Antiferromagnetic spin-1 bosons on the two-sublattice square lattice at filling 1

Each site of the infinite two-sublattice square lattice (A and B sites alternate as on a chessboard) holds any number of spin-1 bosons, with Cartesian components a, b, c, total number n and total spin S. An A site (1/2 of all) has 4 neighbours, and a B site has 4 neighbours.
H = −Σ_⟨ij⟩ K_ij + Σ u_i, with K_ij = a_i†a_j + b_i†b_j + c_i†c_j + h.c. and u = 8n(n − 1) + 4(S² − 2n), to which B sites add 12n.
Bound e, the lowest energy per site at mean density ⟨n⟩ = 1.

Bounds and percentage ranges are rounded outwards (lower ends down, upper ends up). Gaps and other percentages come from the printed numbers.

Anderson's bound writes H as a sum of overlapping cluster Hamiltonians h, each at least its lowest level. Single bonds need no chemical potential here. Each h conserves N = Σ n, so small N can be diagonalized (levels at or near the minimum are rounded down, to certified floors). For the tail of large N, h is bounded by a sum of one-site floors, since ±K_ij ≤ n_i + n_j, and S² ≥ 0 gives u ≥ −16n + 8n² before the shift on B.
A bond, from A to B, has h = −K₁₂ + ¼u₁ + ¼u₂. For N = 0…3 the lowest levels are 0, −0.303, −0.6056, 2.287. For whole n the floor is 2n² − 5n ≥ 5n − 12 on A and 2n² − 2n ≥ 5n − 6 on B, so h ≥ 5N − 18, which is at least 2 from N = 4 on. So e ≥ 2 × (−0.6056) ≥ −1.212.

Trial states bound e from above. The best Gutzwiller product of one-site states that was found has P(n = 2) > 0.999 with a condensate amplitude of under 0.01 on A, and P(n = 0) > 0.999 with a condensate amplitude of under 0.01 on B. From its unrounded amplitudes, on-site energy 0.0000005 and hopping −0.0000003 give e ≤ 0.001. Products of clusters of 2 sites, holding 1/4 of the bonds, give −0.082.

In the table, a cluster's bonds first have equal weights within a class, each with its share of its ends. Then each u, n and bond gets its own weight. The chemical potential is optimized for every entry. Sectors up to the listed N are certified one by one, on symmetric states, which hold the lowest level by Perron–Frobenius. Gaps from the reweighted bounds to −0.082 are relative to T = 0.164, the size of the hopping energy in the cluster product.
clusters | sites | N ≤ | states in the largest sector | e ≥ (equal) | e ≥ (reweighted) | gap | seconds
bonds | 2 | 11 | 4368 | −1.212 | −1.212 | 689% | 0.3
pairs of adjacent bonds | 3, 3 | 7 | 3312 | −0.839 | −0.662 | 354% | 1
4-rings | 4 | 8 | 20754 | −0.657 | −0.657 | 351% | 2

At the optimum the 4-site cluster has N = 4. Thus −0.657 ≤ e ≤ −0.082, and the Gutzwiller bound is too high by 50% to 402% of T.

With the hopping scaled by s, using reweighted pairs of adjacent bonds:
s | e ≥ | Gutzwiller e ≤
1/4 | −0.042 | 0.001
1/2 | −0.167 | 0.001
3/4 | −0.374 | 0.001
5/4 | −1.028 | 0.001
3/2 | −1.467 | 0.001
2 | −2.545 | −0.478
As e is concave in s, the true hopping energy at s = 1 is at least (−2.545 + 0.082)/1 = −2.463 and at most (−0.082 + 0.042)/0.75 < −0.053.